Low levels of a sum of two powers, bounded by tangent power laws

In the continuum in three dimensions, H = −∇² + V(r) (ħ = 1, mass ½), with V(r) = r − 1/r^(3/2). A level (n,ℓ) has n radial nodes and angular momentum ℓ. Bound (0,0), (0,1), (0,2), (1,1), (0,3), (2,0), (2,1), (1,3) and (3,0), with errors relative to each level's kinetic energy.

Bounds are rounded outwards (lower ones down, upper ones up). Errors and gaps come from the printed numbers.

Here V′ = 1.5/r^(5/2) + 1 is positive, and V″ = −3.75/r^(7/2). If V is a convex function of h(r), each tangent c + a h lies below V and bounds every level from below, by min–max. Concavity gives upper bounds. Any contact radius t is valid. The tables round the best t, and give the tangent's a and c, the level in the potential a h, and the bound that results. Errors are measured from the middle of the node count's intervals, in the last table.

For h = r², rV″ − V′ = −5.25/r^(5/2) − 1 is negative, so V is concave in h. Then a = 0.75/t^(7/2) + 0.5/t and c = 0.5t − 1.75/t^(3/2). The oscillator gives E ≤ c + M√a, with M = 4n + 2ℓ + 3. This is best where t³V′ = 1.5√t + t³ equals 0.5M².
level | M | t | a | c | level of a h | upper | error
(0,0) | 3 | 1.4 | 0.5881 | −0.356 | 2.301 | 1.95 | 46%
(0,1) | 5 | 2.2 | 0.2748 | 0.564 | 2.621 | 3.19 | 19%
(0,2) | 7 | 2.8 | 0.1990 | 1.026 | 3.123 | 4.15 | 10%
(1,1) | 9 | 3.4 | 0.1574 | 1.421 | 3.571 | 5.00 | 24%
(0,3) | 9 | 3.4 | 0.1574 | 1.421 | 3.571 | 5.00 | 7.8%
(2,0) | 11 | 3.9 | 0.1346 | 1.723 | 4.036 | 5.76 | 37%
(2,1) | 13 | 4.3 | 0.12083 | 1.954 | 4.519 | 6.48 | 25%
(1,3) | 13 | 4.3 | 0.12083 | 1.954 | 4.519 | 6.48 | 14%
(3,0) | 15 | 4.8 | 0.10726 | 2.234 | 4.913 | 7.15 | 33%

For h = −1/r^(3/2), rV″ + 5V′/2 = 2.5 is positive, so V is convex in h. Then a = 1 + 2t^(5/2)/3 and c = 5t/3. By scaling, E ≥ c + ε a⁴, where ε is a node-count bound for −∇² − 1/r^(3/2).
level | ε | t | a | c | level of a h | lower | error
(0,0) | −0.29863 | 0.62 | 1.202 | 1.033 | −0.623 | 0.41 | 23%
(0,1) | −0.0026538 | 1.7 | 3.512 | 2.833 | −0.404 | 2.42 | 38%
(0,2) | −0.00019705 | 2.4 | 6.949 | 4.000 | −0.459 | 3.54 | 29%
(1,1) | −0.00043492 | 2.2 | 5.786 | 3.6667 | −0.4874 | 3.17 | 77%
(0,3) | −0.000032362 | 3 | 11.39 | 5.000 | −0.545 | 4.45 | 23%
(2,0) | −0.0014003 | 1.86 | 4.146 | 3.100 | −0.414 | 2.68 | 100%
(2,1) | −0.00011355 | 2.6 | 8.267 | 4.333 | −0.530 | 3.80 | 96%
(1,3) | −0.000012278 | 3.4 | 15.2104 | 5.6667 | −0.6572 | 5.00 | 53%
(3,0) | −0.00030303 | 2.3 | 6.348 | 3.833 | −0.492 | 3.34 | 114%

For h = r, V″ = −3.75/r^(7/2) is negative, so V is concave in h. Then a = 1.5/t^(5/2) + 1 and c = −2.5/t^(3/2). By scaling, E ≤ c + ε a^(2/3), where ε is a node-count bound for −∇² + r.
level | ε | t | a | c | level of a h | upper | error
(0,0) | 2.3382 | 1.28 | 1.8092 | −1.726 | 3.472 | 1.75 | 37%
(0,1) | 3.3613 | 2.1 | 1.235 | −0.822 | 3.869 | 3.05 | 8.4%
(0,2) | 4.2482 | 2.7 | 1.1252 | −0.5635 | 4.5958 | 4.033 | 3.0%
(1,1) | 4.8845 | 3.2 | 1.082 | −0.437 | 5.148 | 4.72 | 9.0%
(0,3) | 5.051 | 3.3 | 1.07582 | −0.4170 | 5.3032 | 4.887 | 1.4%
(2,0) | 5.5206 | 3.6 | 1.061 | −0.366 | 5.743 | 5.38 | 20%
(2,1) | 6.2077 | 4.1 | 1.0441 | −0.301 | 6.389 | 6.09 | 7.1%
(1,3) | 6.3322 | 4.2 | 1.0415 | −0.2904 | 6.5062 | 6.216 | 2.2%
(3,0) | 6.7868 | 4.5 | 1.035 | −0.262 | 6.944 | 6.69 | 15%

A validated node count gives the true levels. They are shown with the gap between the best bounds above, the uncertified kinetic energy and mean radius, and the local power 1 + rV″/V′ there:
level | E between | envelope gap | ⟨T⟩ | ⟨r⟩ | power
(0,0) | 0.924 and 0.925 | 60% | 2.25 | 1.00 | −0.50
(0,1) | 2.934 and 2.935 | 46% | 1.37 | 2.03 | 0.49
(0,2) | 3.9866 and 3.9867 | 32% | 1.56 | 2.70 | 0.72
(1,1) | 4.557 and 4.558 | 86% | 1.81 | 3.10 | 0.80
(0,3) | 4.8612 and 4.8613 | 25% | 1.78 | 3.27 | 0.82
(2,0) | 4.927 and 4.928 | 121% | 2.24 | 3.40 | 0.84
(2,1) | 5.932 and 5.933 | 103% | 2.22 | 4.00 | 0.89
(1,3) | 6.1675 and 6.1676 | 55% | 2.20 | 4.14 | 0.90
(3,0) | 6.289 and 6.290 | 129% | 2.59 | 4.29 | 0.91

Of the eight steps between these levels in order of energy, the envelopes prove (0,0) < (0,1) and (0,1) < (0,2). Concavity in r² itself (Baumgartner–Grosse–Martin) puts (1,1) below (0,3) and (2,1) below (1,3), in fact by 0.30 and 0.24.